Density-matrix conditions for a nine-site piece of the triangular lattice in the Hubbard model

The sites, with one orbital each, lie on a triangular grid:

   1   2
 3   4   5   6   7
           8   9

The 14 nearest-neighbour bonds are 1–2, 3–4–5–6–7, 8–9, 1–3, 1–4, 2–4, 2–5, 5–8, 6–8, 6–9 and 7–9. The Hamiltonian is H = −t Σ hᵢⱼ + U Σ nᵢ↑nᵢ↓, where hᵢⱼ = Σσ (c†ᵢσ cⱼσ + h.c.) hops along a bond. Here t = 1 and U = 12, so energies are in units of t.

We bound E₀, the lowest energy of this finite lattice model with seven electrons and any spin, by minimizing ⟨H⟩ under conditions that every two-electron density matrix obeys. The dual solutions are verified in interval arithmetic.

Bounds are rounded outwards (lower ones down, upper ones up). Gaps, gains and their percentages come from the printed numbers.

The one-electron levels are −3.281, −2.562, −0.772, 0, 0.512, 1, 1.541, 1.562 and 2, so seven free electrons leave an open shell, with one in the orbital at 0. The best determinant found gives E₀ ≤ −5.142 and a Lanczos vector of spin 1/2 over 10,584 determinants gives E₀ ≤ −7.265, a correlation energy of 2.123.

Averaged over spin rotations and the symmetry (1↔9, 2↔8, 3↔7, 4↔6), the one- and two-electron density matrices have 906 distinct entries, which fix ⟨H⟩ and are tied by ⟨Σnᵢ⟩ = 7 and ⟨c†c(Σnᵢ − 7)⟩ = 0. Condition D asks for ⟨A†A⟩ ≥ 0 for every combination A of products cc, which gives blocks of 45 singlet and 36 triplet pairs. Alone, it lets all 21 electron pairs take the ground state of two electrons with the one-body terms divided by 6. That energy is at least −0.9938 for a singlet and −0.9739 for a triplet, so E₀ ≥ 21×(−0.9938) = −20.8698. This puts 5.46 electrons in one orbital.

Q does the same for c†c†, and G for c†c less a constant, with 81 charge and 81 spin operators. T1 and T2 ask for ⟨A†A + AA†⟩ ≥ 0 with A made of ccc or of c†cc, in which three-electron terms cancel. Here their terms lie on at most two sites or on one of the 20 connected triples. Symmetry splits the blocks further.

conditions | largest block | seconds | E₀ ≥ | gap/correlation energy
DQ | 25 | 0.7 | −10.932 | 173%
DG | 41 | 1.4 | −8.775 | 71%
DQG | 41 | 1.7 | −8.563 | 61%
DQG + T1 | 56 | 1.9 | −8.187 | 43%
DQG + T2 terms within a bond | 47 | 1.9 | −8.390 | 53%
DQG + T2 terms on any two sites | 113 | 2.9 | −8.133 | 41%
DQG + T1 + T2 | 173 | 7.8 | −7.796 | 25%
DQG at Sᶻ = ½, without the spin average | 81 | 16 | −8.428 | 55%

The optima found violate the missing conditions by these lowest eigenvalues, for A with a unit vector of coefficients over distinct products of spin orbitals.

optimum | Q (singlet, triplet) | G (charge, spin) | T1 (spin ½, 3/2) | T2 (spin ½, 3/2)
D | −2.4, −2.4 | −6.4, −14 | −2.1, −1.6 | −9.1, −9.4
DQ | imposed | −0.35, −0.57 | −0.13, −0.066 | −0.51, −0.55
DG | −0.046, ≥ 0 | imposed | −0.060, −0.026 | −0.081, −0.054
DQG | imposed | imposed | −0.047, −0.017 | −0.074, −0.052
DQG + T1 | imposed | imposed | imposed | −0.054, −0.046

A most violated T2 operator at the DQG optimum has 4%, 74% and 22% of its weight on one, two and three sites. Of the 0.767 that T1 and T2 gain together, T1 alone brings 49% and T2 within bonds 23%. Taking one block out of DQG lowers its unrounded bound by 4.192 for D's singlets, 0.664 for G's spin block, 0.213 for Q's singlets, 0.081 for G's charge block and 0.014 for D's triplets, and by under 0.001 for Q's triplets. Some of the uncertified optimal moments compare with the symmetry-averaged trial state's as follows.

moment | DQ | DQG | all five | trial state
⟨n₁⟩ | 0.756 | 0.769 | 0.774 | 0.774
⟨n₂⟩ | 0.784 | 0.798 | 0.792 | 0.804
⟨n₃⟩ | 0.817 | 0.836 | 0.852 | 0.863
⟨n₄⟩ | 0.739 | 0.711 | 0.695 | 0.662
⟨n₅⟩ | 0.808 | 0.773 | 0.774 | 0.792
⟨n₁↑n₁↓⟩ | 0.003 | 0.009 | 0.014 | 0.016
⟨n₂↑n₂↓⟩ | 0.003 | 0.009 | 0.013 | 0.016
⟨n₃↑n₃↓⟩ | 0.003 | 0.007 | 0.011 | 0.012
⟨n₄↑n₄↓⟩ | 0.002 | 0.011 | 0.016 | 0.017
⟨n₅↑n₅↓⟩ | 0.005 | 0.012 | 0.017 | 0.021
⟨h₁₂⟩ | 0.504 | 0.567 | 0.540 | 0.450
⟨h₁₃⟩ | 1.044 | 0.749 | 0.687 | 0.687
⟨h₁₄⟩ | 0.991 | 0.802 | 0.786 | 0.831
⟨h₂₄⟩ | 0.895 | 0.731 | 0.738 | 0.779
⟨h₂₅⟩ | 0.883 | 0.685 | 0.658 | 0.607
⟨S₁·S₂⟩ | −0.103 | −0.146 | −0.122 | −0.097
⟨S₁·S₃⟩ | −0.594 | −0.269 | −0.271 | −0.327
⟨S₁·S₄⟩ | −0.453 | −0.199 | −0.176 | −0.186
⟨S₂·S₄⟩ | −0.410 | −0.183 | −0.187 | −0.200
natural occupation 3 | 1.766 | 1.368 | 1.358 | 1.372
natural occupation 4 | 0.734 | 0.884 | 0.860 | 0.985
natural occupation 5 | 0.234 | 0.482 | 0.551 | 0.566

As U varies, the first three rungs give these lower bounds.

U | best determinant | trial spin | E₀ ≤ | DQ | DG | DQG | last gap/correlation energy
−4 | −19.134 | 1/2 | −20.362 | −85.595 | −21.561 | −21.486 | 92%
1 | −11.910 | 1/2 | −12.012 | −12.352 | −12.068 | −12.062 | 49%
2 | −10.651 | 1/2 | −11.021 | −11.903 | −11.210 | −11.189 | 45%
4 | −8.606 | 1/2 | −9.592 | −11.450 | −10.127 | −10.066 | 48%
8 | −6.270 | 1/2 | −8.040 | −11.088 | −9.169 | −9.030 | 56%
16 | −4.539 | 1/2 | −6.813 | −10.844 | −8.570 | −8.300 | 65%